Moment hierarchy for the spin-1/2 Heisenberg model on the triangle-decorated triakis triangular lattice, J = (1, 1, 1, 1, 1)

Spins 1/2 sit on the infinite triakis triangular lattice with an extra site joined to both ends of every bond. Its 2D cell has twelve sites (A, B1, B2, C1 to C3, D1 to D6), and A(1,0) is A shifted by (1,0) cells. Each cell's 27 bonds form five symmetry classes:
class 1, J₁ = 1: A–A(1,0), A–A(0,1), A–A(1,−1) (original bonds, making a connected net)
class 2, J₂ = 1: A–C1, A–C1(1,0), A–C2, A–C2(0,−1), A–C3, A–C3(1,−1) (making a connected net)
class 3, J₃ = 1: A–B1, A–B1(−1,0), A–B1(0,−1), A–B2, A–B2(1,0), A–B2(0,1) (original bonds, making a connected net)
class 4, J₄ = 1: A–D1, A–D2, A–D3(−1,0), A–D4, A–D5(1,0), A–D6 (making six-arm stars)
class 5, J₅ = 1: B1–D2, B1–D3, B1–D4(0,1), B2–D1, B2–D5, B2–D6(0,−1) (making three-arm stars)
H = Σ J Sᵢ·Sⱼ counts each bond once, with ħ = 1. Bound the ground-state energy per site, e.

Bounds and proved ranges are rounded outwards (lower ends down, upper ends up), and a tiny safety margin can shift even round values. Gaps and percentages come from the printed numbers.

Let c₁, c₂, c₃, c₄, c₅ be the means of ⟨S·S⟩ over each class. Then e = 0.25 c₁ + 0.5 c₂ + 0.5 c₃ + 0.5 c₄ + 0.5 c₅. Adding angular momenta shows c₁ + 2c₂ ≥ −3/4 on a triangle (A, C1, A(−1,0)) and c₃ + c₄ + c₅ ≥ −3/4 on a triangle (A, B1, D2). Multiplying by 0.25 and 0.5 and summing gives e ≥ −0.5625.

Any state bounds e from above. These repeat a unit along the given cell vectors, perhaps with commuting or disjoint gates on top, so that interval arithmetic can evaluate them on the infinite lattice.
optimized unit | repeated by | e ≤
24 unentangled spins | (1,0) (1,−2) | −0.2708
24 spins with 54 commuting gates exp(−iθSᶻSᶻ), one a bond, in local axes | (1,0) (1,−2) | −0.3712
one 16-site, one 4-site and four 1-site clusters | (1,0) (1,−2) | −0.3411
one 12-site cluster joined by two 4-site gates | (1,0) (0,1) | −0.3819

The matrix ⟨P†Q⟩ over any list of operators is positive semidefinite in every state. A ground state averaged over symmetries keeps its energy, so entries can be equated under translations and 12 point operations, and many vanish or coincide by spin symmetries and time reversal. Optimizing over the remaining entries, or moments, is a semidefinite program, whose dual certificate is verified in interval arithmetic. Lists are centred on A, B1, C1 and D1, with 1 included, and reach is the sum of an operator's sites' distances from the centre, in bonds. For example, with A, A(1,0), C1 as sites 0 to 2, the matrix's real part, summed over components, includes
P \ Q | S₀ | S₁ | S₂ | iS₀×S₁ | iS₀×S₂
S₀ | 3/4 | c₁ | c₂ | −c₁ | −c₂
S₁ | c₁ | 3/4 | ⟨S₁·S₂⟩ | c₁ | 0
S₂ | c₂ | ⟨S₁·S₂⟩ | 3/4 | 0 | c₂
iS₀×S₁ | −c₁ | c₁ | 0 | 3/8 − (1/2)c₁ | (1/2)⟨S₁·S₂⟩
iS₀×S₂ | −c₂ | 0 | c₂ | (1/2)⟨S₁·S₂⟩ | 3/8 − (1/2)c₂

rung | operators added (how many at each centre) | moments | e ≥ | relative gap to −0.3819 | uncertified c₁, c₂, c₃, c₄, c₅ | seconds
1 | Sᵢ to reach 1 (25+7+3+3) | 34 | −0.8377 | 119% | −0.21, −0.45, −0.29, −0.42, −0.42 | <0.1
2 | Sᵢ to reach 2 (115+58+43+27) | 209 | −0.8377 | 119% | −0.21, −0.45, −0.29, −0.42, −0.42 | 0.2
3 | Sᵢ·Sⱼ on bonds to reach 4 (258+129+95+58) | 1098 | −0.5626 | 47% | −0.09, −0.33, −0.09, −0.25, −0.41 | 3
4 | Sᵢ×Sⱼ on bonds to reach 2 (54+12+3+3) | 1267 | −0.4721 | 24% | −0.05, −0.26, −0.05, −0.26, −0.36 | 5
5 | rank-2 SᵢSⱼ on bonds to reach 2 (54+12+3+3) | 1267 | −0.4721 | 24% | −0.05, −0.26, −0.05, −0.26, −0.36 | 4
6 | Sᵢ×Sⱼ on bonds to reach 4 (258+129+95+58); rank-2 SᵢSⱼ on bonds to reach 4 (258+129+95+58) | 2855 | −0.4703 | 23% | −0.05, −0.26, −0.05, −0.26, −0.36 | 27
Rank 2 is the symmetric traceless part of the tensor product. The levels of a four-arm star require c₃ + 3c₅ ≥ −1.5, but rungs 1 and 2 have −1.55 and −1.55. Rung 3 has −1.32.

Starting from rung 5's −0.4721, each group of operators is either dropped or extended by one shell, and the extensions' gains were used to choose rung 6:
operators | e ≥ if dropped | next reach (how many) | moments | e ≥ if extended
Sᵢ | −0.5190 | not run | – | –
Sᵢ·Sⱼ on bonds | −0.4721 | not run | – | –
Sᵢ×Sⱼ on bonds | −0.5190 | 3 (174+72+47+29) | 2165 | −0.4704
rank-2 SᵢSⱼ on bonds | −0.4721 | 3 (174+72+47+29) | 2165 | −0.4721
Of the extensions that were run, that of Sᵢ×Sⱼ on bonds gains most, 0.0017 or 1.9% of that rung's gap. Adding Sᵢ·Sⱼ on bonds gained 0.2751 at first, but none of that is lost by dropping them now.

Rung 6 raises the −0.5625 worked out above to −0.4703, with a separate certificate that isn't printed. So −0.4703 ≤ e ≤ −0.3819, which is 0.1111 to 0.1995 below the unentangled state's −0.2708. Minimizing and maximizing a mean under rung 5 and e ≤ −0.3819 bounds it too.
symmetry-averaged mean | rung 6, uncertified | best trial state | proved range
c₁ | −0.045 | 0.122 | ≥ −0.213
c₂ | −0.257 | −0.266 | −0.357 to −0.015
c₃ | −0.046 | 0.025 | not run
c₄ | −0.260 | −0.198 | not run
c₅ | −0.355 | −0.387 | −0.434 to 0.026
S·S on A–D3 (2 steps) | 0.050 | not run | ≥ −0.347
S·S on A–C1(0,1) (2 steps) | 0.063 | not run | ≥ −0.501

At other values of the spin S, rung 5 and a state with commuting gates, its repeating unit and angles chosen afresh for each row, give these bounds, beside the rung's uncertified means, all divided by S²:
S | e/S² ≥ | e/S² ≤ | relative gap | c₁ | c₂ | c₃ | c₄ | c₅ | S·S on A–D3
1 | −1.5388 | −1.2353 | 25% | −0.27 | −0.83 | −0.27 | −0.84 | −1.01 | 0.44
3/2 | −1.3954 | −1.1806 | 18% | −0.30 | −0.74 | −0.31 | −0.74 | −0.85 | 0.52
2 | −1.3241 | −1.1573 | 14% | −0.30 | −0.70 | −0.32 | −0.69 | −0.78 | 0.55
5/2 | −1.2815 | −1.1411 | 12% | −0.30 | −0.68 | −0.34 | −0.66 | −0.74 | 0.56
3 | −1.2534 | −1.1323 | 11% | −0.30 | −0.66 | −0.34 | −0.64 | −0.71 | 0.57